Relaxation rate of a birth–death process with mate-limited reproduction

A count n = 0, 1, 2, … rises by one at rate b(n) = 16 + 0.5n²/(n + 5) (inflow + mate-limited reproduction) and falls by one at rate d(n) = 6n + 16 min(n, 3) (decay + service). Bound the generator's gap Δ, with no cut-off on n.

Bounds are rounded outwards (lower ones down, upper ones up). Percentages come from the printed bounds.

For any observable f, the differences f(n+1) − f(n) decay under a tridiagonal matrix whose row n is −d(n), a(n) = b(n) + d(n+1), −b(n+1). Constants drop out, so its lowest level is Δ. A positive trial vector with successive ratios v(n) gives Chen's Barta-type bound Δ ≥ inf κ(n), κ = a(n) − d(n)/v(n−1) − b(n+1)v(n).
With v = 1, κ = (11n² + 121n + 355)/[2(n + 5)(n + 6)] for n ≥ 3, and runs 263/12, 21.8, 21.7, 5.67, 203/36, 247/44, …. Its infimum is the limit n → ∞, so Δ ≥ 11/2.
With v = 4/3, κ = (8n³ + 165n² + 1062n + 2260)/[6(n + 5)(n + 6)] for n ≥ 3, and runs 149/9, 21.9, 27.2, 16.5, 161/9, 19.2, …. Its least value is at n = 3, so Δ ≥ 16.5.

From π(n+1)/π(n) = b(n)/d(n+1), the equilibrium π runs 0.481, 0.350, 0.128, 0.032, 0.0073, …, with median 1. Hardy's inequality gives Δ ≥ 1/(4B), where B is the largest product of a tail's probability and the resistance Σ1/(πb) between it and the median. From the unrounded π, the largest on each side are 1/b(0) = 1/16 for n = 0 and 0.169 × 0.178 for n ≥ 2. So Δ ≥ 1/(4 × 0.0625) ≥ 4.00.

To force κ ≥ x, take p(n) = b(n+1)v(n) from the pivots p(n) = a(n) − x − b(n)d(n)/p(n−1):
n | b | d | a | p at x = 20.4, rounded down | at 20.6, up
0 | 16 | 0 | 38 | 17.6 | 17.4
1 | 193/12 | 22 | 721/12 | 19.5 | 19.2
2 | 114/7 | 44 | 576/7 | 25.1 | 24.4
3 | 16.5625 | 66 | 88.5625 | 24.6 | 23.2
4 | 152/9 | 72 | 854/9 | 25 | 21.9
5 | 17.25 | 78 | 101.25 | – | 19.3
6 | 194/11 | 84 | 1184/11 | – | 10.3
7 | 433/24 | 90 | 2737/24 | – | −64.2
As p(4) ≥ (7/5)b(5), continue with v = 7/5. Then κ(5 + j) − 20.4 ≥ (106j³ + 2281j² + 12465j + 3425)/[70(j + 10)(j + 11)] ≥ 0, so Δ ≥ 20.4. The pivot −64.2 shows that a finite block has a level at or below 20.6, so Δ ≤ 20.6.

The same two tests, with x optimized:
pivots kept | tail v | Δ ≥ | Δ ≤ | width over the best upper bound | seconds
2 | 13/9 | 18.4 | 27.3 | 43% | 0.1
3 | 8/5 | 20.15 | 23.5 | 16% | 0.1
5 | 7/5 | 20.475 | 21.11 | 3.1% | 0.1
7 | 13/10 | 20.5092 | 20.603 | 0.46% | 0.1
9 | 5/4 | 20.5114 | 20.5216 | 0.050% | 0.1
10 | 11/9 | 20.5117 | 20.5146 | 0.014% | 0.1
12 | 6/5 | 20.5117 | 20.5120 | 0.0015% | 0.1

So 20.5117 ≤ Δ ≤ 20.5120, a width of 0.0015% of the upper bound. Hardy reaches 20% of that bound, and v = 4/3 reaches 80%. The test function n has ⟨b⟩/Var n ≈ 16.1/0.769, about 1.02 times that bound (uncertified).